Beyond T2 with three-electron density matrices: hydroxydiazene (HNNOH) with N1–N2 at 2.1 Å, (6e, 6o)

The model geometry is planar Cs, with these bond lengths in Å: N1–N2 1.23; N2–O 1.33; N1–H1 1.02; O–H2 0.98. Angles: O–N2–N1 113°, H1–N1–N2 107°, H2–O–N2 107°. Dihedrals: O–N2–N1–H1 180°, H2–O–N2–N1 0°. From there N1–N2 is set to 2.1 Å, the pieces moving rigidly. H is the Coulomb Hamiltonian of 6 electrons in the 6 natural orbitals of a ¹A′ CASSCF/cc-pVDZ solution, with 9 inner orbitals (8 a′, 1 a″) kept full. This finite model is defined by its integrals in double precision, and its lower bounds say nothing about the continuum.

Orbitals (Cs labels; main atomic weights):
1 (a′): σ(N1–H1); N1 2p 55%, H1 1s 37%
2 (a′): σ(N1–N2); N1 2p 50%, N2 2p 48%
3 (a″): π(N1–N2); N1 2p 52%, N2 2p 43%
4 (a″): π*(N1–N2); N1 2p 48%, N2 2p 47%
5 (a′): σ*(N1–N2); N1 2p 48%, N2 2p 46%
6 (a′): σ*(N1–H1); H1 1s 58%, N1 2p 28%

The determinant Φ with occupations |222000⟩ lies at −184.4936 hartree. E is H's lowest singlet eigenvalue, in millihartree (mEh) from there, and −E will be called the correlation energy. How much of the gap that the two-electron conditions leave do the four three-electron conditions close, and which of them matter?

Energy bounds are rounded outwards (lower ones down, upper ones up). The gaps and percentages that follow come from the printed numbers, except the last sentence's shares, which are rounded to add up to 100%.

⟨H⟩ is linear in the one- and two-electron density matrices (the moments), so its minimum under conditions that every state obeys is a lower bound, here certified in interval arithmetic. The minimizing moments are called the optimum. With annihilators a, occupations n = a†a and their total N, ⟨B†B⟩ ≥ 0 for any linear combination B of monomials aa (D), a†a† (Q) or a†a (G). For aaa (T1) or a†aa (T2), the three-electron terms cancel in ⟨B†B + BB†⟩ ≥ 0. The moments are spin-invariant, and obey the sum rules ⟨X(N − 6)⟩ = ⟨XS_z⟩ = 0 for X = 1 or a†a.

Full CI (95 ¹A′ functions) gives a state Ψ with the leading weights |222000⟩ 0.527, |220200⟩ 0.220, |211110⟩ 0.095, |202020⟩ 0.080, |200220⟩ 0.061, |022002⟩ 0.0051. With such a weight, Φ may lie well above the Hartree–Fock determinant, which would make relative gaps look smaller. Ψ proves E ≤ −304.5688 and is numerically exact, so a lower bound's gap to that is its own slack. With two-electron moments alone:
conditions | E ≥ | gap | gap over −E | seconds
DQG | −314.33 | 9.7612 | 3.2% | 0.2
DQG+T1 | −307.38 | 2.8112 | 0.92% | 0.3
DQG+T1+T2 | −305.872 | 1.3032 | 0.43% | 1.1

T1 and T2 each ask only that a sum of two squares be positive. With three-electron moments as further unknowns, each square can be held positive alone: ⟨B†B⟩ ≥ 0 for B of type aaa (D3) and a†a†a† (Q3), which add up to T1, and a†aa (E3) and a†a†a (F3), which add up to T2. The sum rules, now also with X = a†a†aa, tie the 20 electron triples to the 15 pairs. The unknowns grow from 204 to 1,579, and the new conditions are matrices of these sizes, by spatial symmetry.
operators | a′ | a″
D3, Q3, spin 1/2 | 36 | 34
D3, Q3, spin 3/2 | 8 | 12
E3, F3, spin 1/2 | 112 | 104
E3, F3, spin 3/2 | 44 | 46

Each line below adds some of them to DQG+T1+T2. An eigenvalue is the least value of a condition's mean square over B with coefficients of norm 1, and the last column has those below −10⁻⁵ of the conditions left out, at the optimum found. That optimum is uncertified. Its three-electron moments do not enter ⟨H⟩ and need not be unique, so one violated inequality can sometimes be mended at no cost, even where the whole condition cannot.
added | E ≥ | gap over −E | share of the DQG+T1+T2 gap closed | seconds | eigenvalues
D3 and Q3 | −305.848 | 0.42% | 1.8% | 6.8 | E3 −0.014, F3 −0.015
E3 | −304.6794 | 0.036% | 92% | 9.3 | D3 −0.00004, Q3 −0.0010, F3 −0.0012
F3 | −304.6794 | 0.036% | 92% | 10 | D3 −0.0013, Q3 −0.00004, E3 −0.0014
E3 and F3 | −304.6210 | 0.017% | 96% | 12 | Q3 −0.00002
all four | −304.6199 | 0.017% | 96% | 12 | –

With D3 and Q3, the optimum violates F3, for example on orbitals 2 [σ(N1–N2)], 3 [π(N1–N2)], 4 [π*(N1–N2)] and 5 [σ*(N1–N2)]. Take B₁ = a†₄↑a†₅↑a₃↓ and B₂ = a†₂↑a†₄↑a₄↓.
rounded mean of | Ψ | optimum
B₁†B₁ = n₃↓(1−n₄↑)(1−n₅↑) = n₃↓ − n₃↓n₄↑ − n₃↓n₅↑ + n₃↓n₄↑n₅↑ | 0.5337 | 0.5348
B₂†B₂ = (1−n₂↑)(1−n₄↑)n₄↓ | 0.0167 | 0.0185
B₁†B₂ = −(1−n₄↑)a†₂↑a†₃↓a₅↑a₄↓ | −0.0935 | −0.1031
In the last column the cross term's size exceeds the Cauchy–Schwarz limit √(0.5348×0.0185) = 0.0995. For B = B₁ + 5B₂, ⟨B†B⟩ = 0.5348 + 25×0.0185 − 10×0.1031 = −0.0337, against 0.0162 in Ψ. T2 lets this pass, because the optimum's ⟨BB†⟩ is about 0.26, which makes up for it. Imposing this 2×2 block alone gives E ≥ −305.834, closing 1.1% of the gap of that rung.

With E3, the optimum violates F3, for example on orbitals 1 [σ(N1–H1)], 2 [σ(N1–N2)], 3 [π(N1–N2)], 4 [π*(N1–N2)], 5 [σ*(N1–N2)] and 6 [σ*(N1–H1)]. Take B₁ = a†₆↑a†₆↓a₃↓, B₂ = a†₅↑a†₅↓a₄↓, B₃ = a†₂↑a†₂↓a₄↓ and B₄ = a†₁↑a†₁↓a₃↓.
rounded mean of | Ψ | optimum
B₁†B₁ = n₃↓(1−n₆↑)(1−n₆↓) = n₃↓ − n₃↓n₆↑ − n₃↓n₆↓ + n₃↓n₆↑n₆↓ | 0.65499 | 0.65560
B₂†B₂ = n₄↓(1−n₅↑)(1−n₅↓) | 0.22401 | 0.22352
B₃†B₃ = (1−n₂↑)(1−n₂↓)n₄↓ | 0.06252 | 0.06245
B₄†B₄ = (1−n₁↑)(1−n₁↓)n₃↓ | 0.00653 | 0.00649
B₁†B₂ = a†₃↓a₆↓a₆↑a†₅↑a†₅↓a₄↓ = a†₃↓a†₅↑a†₅↓a₆↓a₆↑a₄↓ | −0.00015 | −0.00026
B₁†B₃ = a†₃↓a₆↓a₆↑a†₂↑a†₂↓a₄↓ = a†₂↑a†₂↓a†₃↓a₆↓a₆↑a₄↓ | 0.00030 | 0.00056
B₁†B₄ = n₃↓a†₁↑a†₁↓a₆↓a₆↑ | −0.06474 | −0.06474
B₂†B₃ = n₄↓a†₂↑a†₂↓a₅↓a₅↑ | −0.11779 | −0.11739
B₂†B₄ = a†₄↓a₅↓a₅↑a†₁↑a†₁↓a₃↓ = a†₁↑a†₁↓a†₄↓a₅↓a₅↑a₃↓ | 0.00058 | 0.00107
B₃†B₄ = a†₄↓a₂↓a₂↑a†₁↑a†₁↓a₃↓ = a†₁↑a†₁↓a†₄↓a₃↓a₂↓a₂↑ | −0.00038 | −0.00148
For B = B₁ + 3B₂ + 6B₃ + 9B₄, the last column gives ⟨B†B⟩ = 0.65560 + 9×0.22352 + 36×0.06245 + 81×0.00649 − 6×0.00026 + 12×0.00056 − 18×0.06474 − 36×0.11739 + 54×0.00107 − 108×0.00148 = −0.04709, against 0.03795 in Ψ. T2 lets this pass, because the optimum's ⟨BB†⟩ is about 39, which makes up for it. Imposing this 4×4 block alone gives E ≥ −304.6791, closing 0.3% of the gap of that rung.

With F3, the optimum violates E3, for example on orbitals 1 [σ(N1–H1)], 2 [σ(N1–N2)], 3 [π(N1–N2)], 4 [π*(N1–N2)], 5 [σ*(N1–N2)] and 6 [σ*(N1–H1)]. Take B₁ = a†₄↓a₁↓a₁↑, B₂ = a†₃↓a₂↓a₂↑, B₃ = a†₃↓a₅↓a₅↑ and B₄ = a†₄↓a₆↓a₆↑.
rounded mean of | Ψ | optimum
B₁†B₁ = n₁↑n₁↓(1−n₄↓) = n₁↑n₁↓ − n₁↑n₁↓n₄↓ | 0.6550 | 0.6556
B₂†B₂ = n₂↑n₂↓(1−n₃↓) | 0.2242 | 0.2236
B₃†B₃ = (1−n₃↓)n₅↑n₅↓ | 0.0627 | 0.0626
B₄†B₄ = (1−n₄↓)n₆↑n₆↓ | 0.0064 | 0.0063
B₁†B₂ = a†₁↑a†₁↓a₄↓a†₃↓a₂↓a₂↑ = −a†₁↑a†₁↓a†₃↓a₄↓a₂↓a₂↑ | −0.0004 | −0.0004
B₁†B₃ = a†₁↑a†₁↓a₄↓a†₃↓a₅↓a₅↑ = −a†₁↑a†₁↓a†₃↓a₅↓a₅↑a₄↓ | 0.0009 | 0.0011
B₁†B₄ = (1−n₄↓)a†₁↑a†₁↓a₆↓a₆↑ | −0.0648 | −0.0647
B₂†B₃ = (1−n₃↓)a†₂↑a†₂↓a₅↓a₅↑ | −0.1178 | −0.1174
B₂†B₄ = a†₂↑a†₂↓a₃↓a†₄↓a₆↓a₆↑ = −a†₂↑a†₂↓a†₄↓a₆↓a₆↑a₃↓ | 0.0002 | 0.0002
B₃†B₄ = a†₅↑a†₅↓a₃↓a†₄↓a₆↓a₆↑ = −a†₄↓a†₅↑a†₅↓a₆↓a₆↑a₃↓ | −0.0002 | −0.0012
For B = B₁ + 3B₂ + 6B₃ + 10B₄, the last column gives ⟨B†B⟩ = 0.6556 + 9×0.2236 + 36×0.0626 + 100×0.0063 − 6×0.0004 + 12×0.0011 − 20×0.0647 − 36×0.1174 + 60×0.0002 − 120×0.0012 = −0.0900, against 0.0296 in Ψ. T2 lets this pass, because the optimum's ⟨BB†⟩ is about 45, which makes up for it. Imposing this 4×4 block alone gives E ≥ −304.6787, closing 0.6% of the gap of that rung.

The optima can be compared with Ψ. In this selection, n with no arrow counts both spins, and S is an orbital's spin.
rounded mean of | Ψ | all four | DQG+T1+T2 | DQG
n₁ | 1.975 | 1.975 | 1.975 | 1.970
n₂ | 1.614 | 1.614 | 1.615 | 1.627
n₃ | 1.329 | 1.329 | 1.353 | 1.319
n₄ | 0.671 | 0.670 | 0.647 | 0.682
n₅ | 0.386 | 0.386 | 0.385 | 0.372
n₆ | 0.025 | 0.025 | 0.025 | 0.030
a†₄↑a†₄↓a₃↓a₃↑ | −0.416 | −0.416 | −0.410 | −0.451
a†₅↑a†₅↓a₂↓a₂↑ | −0.325 | −0.325 | −0.324 | −0.361
a†₆↑a†₆↓a₁↓a₁↑ | −0.098 | −0.098 | −0.098 | −0.110
S₂·S₃ | −0.066 | −0.066 | −0.070 | −0.031
S₃·S₅ | −0.023 | −0.023 | −0.020 | 0.002

So −304.6199 ≤ E ≤ −304.5688. The three-electron conditions divide the gap by about 1.3032/0.0511 = 26, for 11 times the run time. What is left is the sum of the certificate's squares in Ψ. In the one found, before rounding, E3 holds 53%, F3 holds 44% and the others 3%.